Building a superpotential for the Pöschl–Teller well in two dimensions, one function at a time

In the continuum in two dimensions, H = −∇² + V(r) (ħ = 1, mass ½), with V(r) = −110 sech²(r). Bound the lowest level E with m = 0 and with |m| = 1 by factorizing H. Errors are relative to the binding energy.

Bounds are rounded outwards (lower ones down, upper ones up). Errors come from the printed numbers, unless stated otherwise.

For m = 0 and any φ(r), let A = d/dr − 1/(2r) + φ. On reduced radial functions H = A†A + L, where L = V + φ′ + φ/r − φ², so E ≥ inf L (Barta), as A†A ≥ 0. If the solution of Au = 0 has a finite norm and energy, it gives the upper bound ⟨L⟩. Maximizing inf L is a convex problem. Of 27 candidate terms, each step adds the one that does best and can be rounded and proved in interval arithmetic, with near ties going to the shorter formula. A few of the others, picked by rank, are compared with it, using unrounded and uncertified optima. The tables give each step's bounds, L at a few radii, and the time to round and prove the lower bound. Errors are measured from the middle of the node count's interval.

1. Alone, r/√(1 + r²) leaves an error of 0.67%. Using r/(1 + r²) instead would make it 1.8 times as large, and using r e^(−r²) instead would make it 2.1 times as large. With φ = 9.53r/√(1 + r²), L = 19.06/√(1 + r²) − 90.8209r²/(1 + r²) − 9.53r²/(1 + r²)^(3/2) − 110 sech²(r) ≥ −90.94, tightest at r = 0. Here u = √r exp(−9.53√(1 + r²)).
2. Adding r/(1 + r²) removes 53% of the error. That gain would be 98% as large with r e^(−r²), 19% with e^(−r) and under 1% with 1/r. With φ = 9.5r/√(1 + r²) + 0.4r/(1 + r²), L = 19/√(1 + r²) + 0.8/(1 + r²) − 90.25r²/(1 + r²) − 17.1r²/(1 + r²)^(3/2) − 0.96r²/(1 + r²)² − 110 sech²(r) ≥ −90.62, tightest at r ≈ 0.33. Here u = √r (1 + r²)^(−0.2) exp(−9.5√(1 + r²)).
3. Adding r e^(−4r²) removes 85% of the error. That gain would be 86% as large with r/√(0.25 + r²), under 1% with 1/√r and under 1% with a constant. With φ = 9.49r/√(1 + r²) + 0.96r/(1 + r²) − 0.638r e^(−4r²), φ′ = 9.49/(1 + r²)^(3/2) − 0.96(1 + r)(r − 1)/(1 + r²)² + 0.638(8r² − 1)e^(−4r²) and L ≥ −90.376, tightest at r ≈ 0 and 0.42.
4. Adding r/(0.25 + r²) removes 54% of the error. That gain would be 98% as large with r e^(−r²). With φ = 9.49r/√(1 + r²) + 0.8r/(1 + r²) − 1.15r e^(−4r²) + 0.1745r/(0.25 + r²), φ′ = 9.49/(1 + r²)^(3/2) − 0.8(1 + r)(r − 1)/(1 + r²)² + 1.15(8r² − 1)e^(−4r²) − 0.698(1 + 2r)(2r − 1)/(1 + 4r²)² and L ≥ −90.352, tightest at r ≈ 0.21 and 0.50.
5. Adding r e^(−r²) removes 59% of the error. That gain would be 90% as large with r/√(0.25 + r²). With φ = 8r/√(1 + r²) + 5.6r/(1 + r²) − 1.13r e^(−4r²) + 0.09r/(0.25 + r²) − 2.9925r e^(−r²), φ′ = 8/(1 + r²)^(3/2) − 5.6(1 + r)(r − 1)/(1 + r²)² + 1.13(8r² − 1)e^(−4r²) − 0.36(1 + 2r)(2r − 1)/(1 + 4r²)² + 2.9925(2r² − 1)e^(−r²) and L ≥ −90.34, tightest at r ≈ 0.21 and 0.49.

A validated node count gives −90.3315784 < E < −90.3315783.
step | lower | error | upper | error | L(0.02) | L(0.13) | L(0.27) | L(0.45) | L(0.8) | time
1 | −90.94 | 0.67% | −90.298 | 0.037% | −90.94 | −90.93 | −90.75 | −89.80 | −84.96 | 50 ms
2 | −90.62 | 0.32% | −90.3242 | 0.0082% | −90.20 | −90.33 | −90.58 | −90.39 | −86.83 | 80 ms
3 | −90.376 | 0.049% | −90.33090 | 0.00075% | −90.376 | −90.361 | −90.352 | −90.372 | −89.11 | 0.2 s
4 | −90.352 | 0.023% | −90.33131 | 0.00030% | −90.325 | −90.344 | −90.347 | −90.346 | −89.600 | 0.2 s
5 | −90.34 | 0.0093% | −90.331550 | 0.000031% | −90.3254 | −90.3354 | −90.3384 | −90.3386 | −90.046 | 0.3 s

Refitting without one term multiplies the final unrounded error by 1.5 (r/√(1 + r²)), 3.2 (r/(1 + r²)), 9.1 (r e^(−4r²)), 2.6 (r/(0.25 + r²)) and 2.5 (r e^(−r²)). At step 4 the dual optimum (uncertified), the lowest-energy distribution that these terms can't rule out, puts probabilities 0.66618, 0.33338 and 0.00044 at r ≈ 0.1942, 0.4962 and 20.56. Its ⟨r⟩ ≈ 0.304 and ⟨V⟩ ≈ −99.5 compare with the true 0.291 and −99.5.

For |m| = 1, L = V + φ′ + 3φ/r − φ².

1. Alone, r e^(−0.5r) leaves an error of 1.2%. Using r e^(−0.25r²) instead would make it 1.1 times as large, and using r/(4 + r²) instead would make it 2.9 times as large. With φ = 11r e^(−0.5r), L = 44e^(−0.5r) − 5.5r e^(−0.5r) − 121r²e^(−r) − 110 sech²(r) ≥ −72.91, tightest at r ≈ 0.43.
2. Adding r e^(−0.25r²) removes 91% of the error. That gain would be 88% as large with r/√(0.04 + r²). With φ = 3r e^(−0.5r) + 6.817r e^(−0.25r²), L = 12e^(−0.5r) − 1.5r e^(−0.5r) − 9r²e^(−r) − 110 sech²(r) + 27.268e^(−0.25r²) − 3.4085r²e^(−0.25r²) − 40.902r²e^(−0.25r(2 + r)) − 46.471489r²e^(−0.5r²) ≥ −72.094, tightest at r ≈ 0.37 and 0.94.
3. Adding r/√(0.04 + r²) removes 69% of the error. That gain would be 83% as large with r/(0.04 + r²). With φ = 6r e^(−0.5r) + 4.767r e^(−0.25r²) − 0.2212r/√(0.04 + r²), φ′ = (6 − 3r)e^(−0.5r) + 2.3835(2 − r²)e^(−0.25r²) − 1.106/(1 + 25r²)^(3/2) and L ≥ −72.037, tightest at r ≈ 0.41 and 0.97.

A validated node count gives −72.0112 < E < −72.0111.
step | lower | error | upper | error | L(0.1) | L(0.28) | L(0.44) | L(0.63) | L(1) | time
1 | −72.91 | 1.2% | u ∉ L² | – | −68.67 | −72.06 | −72.90 | −71.74 | −67.36 | 30 ms
2 | −72.094 | 0.12% | u ∉ L² | – | −71.401 | −72.034 | −72.071 | −71.964 | −72.065 | 60 ms
3 | −72.037 | 0.036% | u ∉ L² | – | −72.023 | −72.009 | −72.034 | −71.977 | −72.031 | 0.2 s

At step 3 the dual optimum (uncertified), the lowest-energy distribution that these terms can't rule out, puts probabilities 0.077, 0.818 and 0.105 at r ≈ 0.118, 0.423 and 0.974. Its ⟨r⟩ ≈ 0.457 and ⟨V⟩ ≈ −89.0 compare with the true 0.454 and −89.0.